Ising model on the checkerboard lattice, with J₁, J₂, J₃, J₄ and J₅′

The infinite checkerboard lattice consists of the integer points (x, y) with x + y odd, with metric R² = x² + y². Only symmetries that also keep the grid of points with x and y both even count. Each site has a spin σ = ±1, and H = Σ J σᵢσⱼ, counting each pair once, with couplings labelled by symmetry class.

class | R² | example | pairs per site
1 | 2 | (1,0) to (0,1) | 2
2 | 4 | (−1,0) to (1,0) | 1
3 | 8 | (−1,0) to (1,2) | 2
4 | 10 | (3,0) to (0,1) | 4
5′ | 16 | (0,1) to (4,1) | 1

Bound the ground-state energy per site, E₀, for (J₁, J₂, J₃, J₄, J₅′) = (5, 2, 1, −1, 1), (−4, 1, 1, 1, 1), (8, 7, 5, 3, 6), (5, −1, 2, −1, −1), (−3, 2, 2, −1, −3), (3, 3, 1, −3, −2), (8, −3, 7, 4, 8) and (10, 2, 8, 3, 6).

With spatial averages C = ⟨σᵢσⱼ⟩, the energy per site is E = 2J₁C₁ + J₂C₂ + 2J₃C₃ + 4J₄C₄ + J₅′C₅′. An inequality that holds in every state of a small cluster can be averaged over all the cluster's symmetry images. That makes it a linear constraint on these moments in any configuration, periodic or not. Below, a, b, c, … are the values on a cluster's sites, in order, and brackets give the classes of their pairs. Each step adds a constraint that the last optimum violates, and minimizes E again. The steps were picked from a wider search, with the final certificate known.

For (5, 2, 1, −1, 1), E = 10C₁ + 2C₂ + 2C₃ − 4C₄ + C₅′. Term by term, E ≥ −19 at the moments (C₁, C₂, C₃, C₄, C₅′) = (−1, −1, −1, 1, −1).
On the triangle a (0,−1), b (3,0), c (0,1) [ac in class 2; ab, bc in 4], ⟨(a−b+c)²⟩ = 3 + 2C₂ − 4C₄ ≥ 1, as the sum is odd, so L₁ = 1 + C₂ − 2C₄ ≥ 0. It was −2 at the last optimum; now linear programming gives E ≥ −15 at (−1, −1, −1, 0, −1).
On the right triangle a (0,−1), b (−2,1), c (2,1) [ab, ac in 3; bc in 5′], (a+b+c)² ≥ 1 gives L₂ = 1 + 2C₃ + C₅′ ≥ 0. It was −2; now E ≥ −13 at (−1, −1, −1, 0, 1).
On (−1,0), (1,0), (0,1) [ac, bc in 1; ab in 2], (a+b+c)² ≥ 1 gives L₃ = 1 + 2C₁ + C₂ ≥ 0. It was −2, but (−1, 1, −1, 1, 1) still reaches −13.
On (1,0), (3,0), (0,1) [ac in 1; ab in 2; bc in 4], (a−b+c)² ≥ 1 gives L₄ = 1 + C₁ − C₂ − C₄ ≥ 0. It was −2; now E ≥ −8 at (−1/2, 0, −1, 1/2, 1).
The certificate is E + 8 = (3/4)L₁ + L₂ + (15/4)L₃ + (5/2)L₄, in which no term is negative. From above, a search of periodic cells suggests σ = −1 only where 3x + y ≡ 1, 3 mod 8 (8-site cell). Per cell 12 of 16, 4 of 8, 8 of 16, 8 of 32 and 8 of 8 pairs are antiparallel, and the moments are (−1/2, 0, 0, 1/2, −1), so E₀ = −8.
Relative to the ordering energy (a uniformly random configuration’s energy minus this one’s), 8, the gap went 138%, 88%, 63%, 63%, 0, and dropping one constraint reopens it to 13% (L₁), 25% (L₂), 63% (L₃) or 63% (L₄). The simpler choice of σ = +1 only where y ≡ 0 mod 3 (6-site cell) has moments (−1/3, 1/3, −1/3, 1/3, 1/3), so the certificate's nonzero terms are L₁ = 2/3, L₂ = 2/3 and L₃ = 2/3, and it lies (3/4)·(2/3) + 2/3 + (15/4)·(2/3) = 11/3 above the lower bound.

For (−4, 1, 1, 1, 1), E = −8C₁ + C₂ + 2C₃ + 4C₄ + C₅′. With L₁ to L₄, E ≥ −14 at (1, −1, −1, −1, 1).
On (0,−1), (3,0), (1,2) [bc in 3; ab, ac in 4], (a+b+c)² ≥ 1 gives L₅ = 1 + C₃ + 2C₄ ≥ 0. It was −2; now E ≥ −12 at (1, −1, 0, −1/2, −1).
On the sites of L₃, (a+b−c)² ≥ 1 gives L₆ = 1 − 2C₁ + C₂ ≥ 0. It was −2; now E ≥ −10 at (1, 1, 0, −1/2, −1).
On the sites of L₄, (b+c−a)² ≥ 1 gives L₇ = 1 − C₁ − C₂ + C₄ ≥ 0. It was −3/2; now E ≥ −7 at (1/2, 0, 0, −1/2, −1).
The certificate is E + 7 = (1/2)L₂ + L₅ + 3L₆ + 2L₇ + (1/2)(1 + C₅′). Take σ = −1 only where x − y ≡ 1, 3 mod 8 (8-site cell). Per cell 4 of 16, 4 of 8, 8 of 16, 24 of 32 and 8 of 8 pairs are antiparallel, which matches the optimum, so E₀ = −7.
Relative to the ordering energy, 7, the gap went 100%, 71%, 43%, 0, and dropping one constraint reopens it to 14% (L₂), 14% (L₅), 71% (L₆) or 43% (L₇). For general couplings the multipliers are (6J₃ − J₁ − J₂ − 6J₄)/6 on L₂, (J₁ + J₂ + 6J₄)/3 on L₅, (J₂ − 2J₁)/3 on L₆, (−2J₁ − 2J₂)/3 on L₇ and (J₁ + J₂ − 6J₃ + 6J₄ + 6J₅′)/6 on (1 + C₅′). Varying J₅′ alone, the proof holds for J₅′ ≥ 1/2.

For (8, 7, 5, 3, 6), E = 16C₁ + 7C₂ + 10C₃ + 12C₄ + 6C₅′. With L₁ to L₇, E ≥ −62/3 at (−5/6, 2/3, 0, −1/2, −1).
On (1,0), (0,1), (4,1) [ab in 1; ac in 4; bc in 5′], (a+b+c)² ≥ 1 gives L₈ = 1 + C₁ + C₄ + C₅′ ≥ 0. It was −4/3; now E ≥ −87/5 at (0, −1, −1/5, −2/5, −3/5).
On the sites of L₁, (a+b+c)² ≥ 1 gives L₉ = 1 + C₂ + 2C₄ ≥ 0. It was −4/5; now E ≥ −17 at (−1/3, −1/3, −1/3, −1/3, −1/3).
On a (0,−1), b (−1,0), c (1,0), d (−2,1), e (2,1) [ab, ac, bd, ce in 1; bc in 2; ad, ae in 3; be, cd in 4; de in 5′], ⟨(a+b+c+d+e)²⟩ = 5 + 8C₁ + 2C₂ + 4C₃ + 4C₄ + 2C₅′ ≥ 1, so L₁₀ = 2 + 4C₁ + C₂ + 2C₃ + 2C₄ + C₅′ ≥ 0. It was −4/3; now E ≥ −13 at (0, −1, 0, 0, −1).
The certificate is E + 13 = L₂ + 2L₉ + 4L₁₀ + (1 + C₂) + (1 + C₅′). Take σ = −1 only at (−1,−2), (3,−2), (−2,−1), (4,−1), (1,0), (5,0), (0,1), (2,1), (1,2), (5,2), (−2,3), (4,3), (−1,4), (3,4), (0,5), (2,5), with periods (8,0), (0,8) (32-site 4×4 cell). Per cell 32 of 64, 32 of 32, 32 of 64, 64 of 128 and 32 of 32 pairs are antiparallel, which matches the optimum, so E₀ = −13.
Relative to the ordering energy, 13, the gap went 59%, 34%, 31%, 0, and dropping one constraint reopens it to 3.8% (L₂), 5.1% (L₉) or 31% (L₁₀). As C₄ = (1/2)L₉ − (1/2)(1 + C₂), any configuration within ε of E₀ has −(1/2)ε ≤ C₄ ≤ (1/4)ε.

For (5, −1, 2, −1, −1), E = 10C₁ − C₂ + 4C₃ − 4C₄ − C₅′. With L₁ to L₁₀, E ≥ −12 at (−1/2, 0, −1, 1/2, 1).
On (0,−1), (1,0), (2,1) [ab, bc in 1; ac in 3], (a+b+c)² ≥ 1 gives L₁₁ = 1 + 2C₁ + C₃ ≥ 0. It was −1; now E ≥ −8 at (−1/2, 0, 0, 1/2, 1).
On the sites of L₈, (a+b−c)² ≥ 1 gives L₁₂ = 1 + C₁ − C₄ − C₅′ ≥ 0. It was −1; now E ≥ −36/5 at (−1/5, 1/5, −3/5, 3/5, 1/5).
On the sites of L₅, (b+c−a)² ≥ 1 gives L₁₃ = 1 + C₃ − 2C₄ ≥ 0. It was −4/5; now E ≥ −7 at (−1/2, 0, 0, 1/2, 0).
On a (0,−1), b (−1,0), c (−2,1), d (2,1), e (1,2) [ab, bc, de in 1; ac, ad, be in 3; ae, bd, ce in 4; cd in 5′], ⟨(a+b+c−d−e)²⟩ = 5 + 6C₁ − 2C₃ − 6C₄ − 2C₅′ ≥ 1, so L₁₄ = 2 + 3C₁ − C₃ − 3C₄ − C₅′ ≥ 0. It was −1; now E ≥ −20/3 at (−1/3, 1/3, −1/3, 1/3, 1/3).
The certificate is E + 20/3 = L₄ + (11/3)L₁₁ + (2/3)L₁₂ + (2/3)L₁₃ + (1/3)L₁₄. Take σ = +1 only where y ≡ 0 mod 3 (6-site cell). Per cell 8 of 12, 2 of 6, 8 of 12, 8 of 24 and 2 of 6 pairs are antiparallel, which matches the optimum, so E₀ = −20/3.
Relative to the ordering energy, 20/3, the gap went 80%, 20%, 8.0%, 5.0%, 0, and dropping one constraint reopens it to 10% (L₄), 29% (L₁₁), 5.0% (L₁₂), 8.0% (L₁₃) or 5.0% (L₁₄). For general couplings the multipliers are −J₂ on L₄, (4J₁ + J₂ + 4J₃ + 4J₄ + J₅′)/6 on L₁₁, (2J₃ + 2J₄ − J₁ − J₂ − 4J₅′)/3 on L₁₂, (J₂ + 4J₃ + J₅′ − 2J₁ − 8J₄)/6 on L₁₃ and (J₁ + J₂ − 2J₃ − 2J₄ + J₅′)/3 on L₁₄. Varying J₅′ alone, the proof holds for −2 ≤ J₅′ ≤ −1/2. Below −2 the structure is beaten by σ = −1 only at (1,0), (3,0), (0,1), (0,3), with periods (4,0), (0,4) (8-site 2×2 cell), with moments (0, 1, −1, 0, 1). Above −1/2 it is beaten by σ = −1 only where 3x + y ≡ 1, 3 mod 8 (8-site cell), with moments (−1/2, 0, 0, 1/2, −1).

For (−3, 2, 2, −1, −3), E = −6C₁ + 2C₂ + 4C₃ − 4C₄ − 3C₅′. With L₁ to L₁₄, E ≥ −31/3 at (2/3, 1/3, −1, 0, 1).
On the sites of L₁₁, (a−b+c)² ≥ 1 gives L₁₅ = 1 − 2C₁ + C₃ ≥ 0. It was −4/3; now E ≥ −9 at (0, −1, −1, 0, 1).
The certificate is E + 9 = 2L₆ + 2L₁₃ + L₁₅ + (1 + C₃) + 3(1 − C₅′). Take σ = −1 only at (1,0), (0,1), (2,1), (1,2), with periods (4,0), (0,4) (8-site 2×2 cell). Per cell 8 of 16, 8 of 8, 16 of 16, 16 of 32 and 0 of 8 pairs are antiparallel, which matches the optimum, so E₀ = −9.
Relative to the ordering energy, 9, the gap went 15%, 0, and dropping one constraint reopens it to 15% (L₁₅). Dropping just L₆ or L₁₃ costs nothing. The simpler choice of σ = +1 everywhere has moments (1, 1, 1, 1, 1), so the certificate's nonzero term is 1 + C₃ = 2, and it lies 2 above the lower bound.

For (3, 3, 1, −3, −2), E = 6C₁ + 3C₂ + 2C₃ − 12C₄ − 2C₅′. With L₁ to L₁₅, E ≥ −25/3 at (−1/3, −1/3, −1/3, 1/3, 1/3).
On a (1,−2), b (0,−1), c (2,−1), d (−1,0), e (1,0), f (−2,1), g (0,1), k (2,1), l (−1,2), m (1,2), add these lines, whose means follow the arrows:
  2(ac + fl + km) + ab + be + ce + df + dg + ek + gl + gm → 14C₁
  ck + lm → 2C₂
  −(cg + el) → −2C₃
  −(ag + bl + cd + ef) − 2(ak + bm + dk + fm) − 3(cm + kl) → −18C₄
  −4(am + fk) → −8C₅′
  bc + dl − (em + gk) → 0, in a further class 2′, with R² = 4
  2af − 2cl → 0, in a further class 6, with R² = 18
Over 2¹⁰ states the least sum is −12, so L₁₆ = 6 + 7C₁ + C₂ − C₃ − 9C₄ − 4C₅′ ≥ 0. It was −2/3; now E ≥ −8 at (−3/8, −1/4, −1/4, 3/8, 0).
On a (0,−1), b (4,−1), c (1,0), d (3,0), e (0,1), f (2,1), g (4,1), k (1,2), l (3,2), m (0,3), o (4,3), add:
  2(ac + bd + cf + df + fk + fl + km + lo) → 16C₁
  ae + bg + em + go → 4C₂
  4(cl + dk) → 8C₃
  −(cg + de + el + gk) − 2(ak + bl + cm + do) − 3(ad + bc + ko + lm) → −24C₄
  −2(ab + mo) → −4C₅′
Over 2¹¹ states the least sum is −16, so L₁₇ = 4 + 4C₁ + C₂ + 2C₃ − 6C₄ − C₅′ ≥ 0. It was −1/2; now E ≥ −67/9 at (−1/3, −1/3, −1/9, 1/3, 1/9).
The certificate is E + 67/9 = (5/3)L₁ + (2/9)L₁₆ + (10/9)L₁₇. Take σ = −1 only at (4,−1), (1,0), (0,1), (2,1), (4,1), (3,2), (0,3), (1,4), (3,4), with periods (6,0), (0,6) (18-site 3×3 cell). Per cell 24 of 36, 12 of 18, 20 of 36, 24 of 72 and 8 of 18 pairs are antiparallel, which matches the optimum, so E₀ = −67/9.
Relative to the ordering energy, 67/9, the gap went 12%, 7.5%, 0, and dropping one constraint reopens it to 30% (L₁), 1.7% (L₁₆) or 7.5% (L₁₇). For general couplings the multipliers are (3J₂ + 2J₅′ − 3J₁ − 4J₃ − 6J₄)/6 on L₁, (J₁ + J₂ + 2J₄)/2 on L₃, (J₁ − J₂ − 2J₃ − 2J₄ + 2J₅′)/2 on L₁₄, (3J₂ + 2J₃ + 6J₄ − 3J₁ − 10J₅′)/18 on L₁₆ and (3J₁ − 3J₂ + 10J₃ − 6J₄ + 4J₅′)/18 on L₁₇. Varying J₃ alone, the proof holds for −1 ≤ J₃ ≤ 1. Below −1 the structure is beaten by σ = +1 everywhere, with moments (1, 1, 1, 1, 1).

For (8, −3, 7, 4, 8), E = 16C₁ − 3C₂ + 14C₃ + 16C₄ + 8C₅′. With L₁ to L₁₇, E ≥ −21 at (−1/3, 1, −1/3, −1/3, −1/3).
On the sites of L₁₄, ⟨(a+b+c+d+e)²⟩ = 5 + 6C₁ + 6C₃ + 6C₄ + 2C₅′ ≥ 1, so L₁₈ = 2 + 3C₁ + 3C₃ + 3C₄ + C₅′ ≥ 0. It was −4/3; now E ≥ −107/7 at (−1/7, 1, −1/7, −1/7, −5/7).
On a (1,−2), b (3,−2), c (0,−1), d (4,−1), e (1,0), f (3,0), g (2,1), k (1,2), l (3,2), m (0,3), o (4,3), p (1,4), r (3,4), add:
  3(ac + bd + mp + or) + 2(eg + fg + gk + gl) + ce + df + km + lo → 24C₁
  −2(ef + kl) → −4C₂
  2(af + be + cg + dg + el + fk + gm + go + kr + lp) → 20C₃
  2(ag + bg + ck + dl + em + fo + gp + gr) + ad + bc + cf + de + ko + lm + mr + op → 24C₄
  2(ak + bl + cd + ep + fr + mo) → 12C₅′
Over 2¹³ states the least sum is −20, so L₁₉ = 5 + 6C₁ − C₂ + 5C₃ + 6C₄ + 3C₅′ ≥ 0. It was −4/7; now E ≥ −125/9 at (−1/9, 1, −1/3, −1/9, −1/3).
The certificate is E + 125/9 = (2/9)L₂ + (4/9)L₁₈ + (22/9)L₁₉ + (5/9)(1 − C₂). Take σ = −1 only at (0,−1), (−1,0), (1,0), (3,0), (0,1), (0,3), (−1,4), (1,4), (3,4), with periods (6,0), (0,6) (18-site 3×3 cell). Per cell 20 of 36, 0 of 18, 24 of 36, 40 of 72 and 12 of 18 pairs are antiparallel, which matches the optimum, so E₀ = −125/9.
Relative to the ordering energy, 125/9, the gap went 51%, 10%, 0, and dropping one constraint reopens it to 1.8% (L₂), 1.8% (L₁₈) or 10% (L₁₉). The simpler choice of σ = −1 only where x ≡ 1 mod 2 (2-site cell) has moments (−1, 1, 1, −1, 1), so the certificate's nonzero term is L₂ = 4, and it lies (2/9)·4 = 8/9 above the lower bound.

For (10, 2, 8, 3, 6), E = 20C₁ + 2C₂ + 16C₃ + 12C₄ + 6C₅′. With L₁ to L₁₉, E ≥ −88/7 at (−3/7, 3/7, −1/7, 1/7, −5/7).
On a cluster of 17 sites, optimized weights (not listed), checked on all 2¹⁷ states, give L₂₀ = 111 + 150C₁ + 2C₂ + 142C₃ + 86C₄ + 61C₅′ ≥ 0. It was −4; now E ≥ −25/2 at (−3/8, 1/4, −1/4, 1/8, −1/2).
The certificate is E + 25/2 = (43/56)L₂ + (55/28)L₁₀ + (41/28)L₁₁ + (61/28)L₁₈ + (1/56)L₂₀. Take σ = −1 only at (0,−3), (2,−3), (−1,−2), (3,−2), (−3,0), (−1,0), (1,0), (3,0), (5,0), (0,1), (2,1), (−3,2), (5,2), (0,3), (2,3), (0,5), (2,5), (1,6), with periods (6,6), (6,−6) (36-site 3√2×3√2 cell). Per cell 48 of 72, 16 of 36, 48 of 72, 64 of 144 and 24 of 36 pairs are antiparallel, and the moments are (−1/3, 1/9, −1/3, 1/9, −1/3), so −25/2 ≤ E₀ ≤ −112/9. The gap, (1/56)·(28/9) = 1/18, comes from L₂₀ = 28/9. The search did not close it.
Relative to the ordering energy, 112/9, the gap went 1.0%, 0.45%, and dropping one constraint widens it to 3.0% (L₂), 8.1% (L₁₀), 4.3% (L₁₁), 11% (L₁₈) or 1.0% (L₂₀). The simpler choice of σ = −1 only at (1,0), (0,1), (2,1), (1,2), with periods (4,0), (0,4) (8-site 2×2 cell) has moments (0, −1, −1, 0, 1), so the certificate's nonzero term is L₂₀ = 28, and it lies (1/56)·28 = 1/2 above the lower bound.

The searches whose results were kept took 4 s.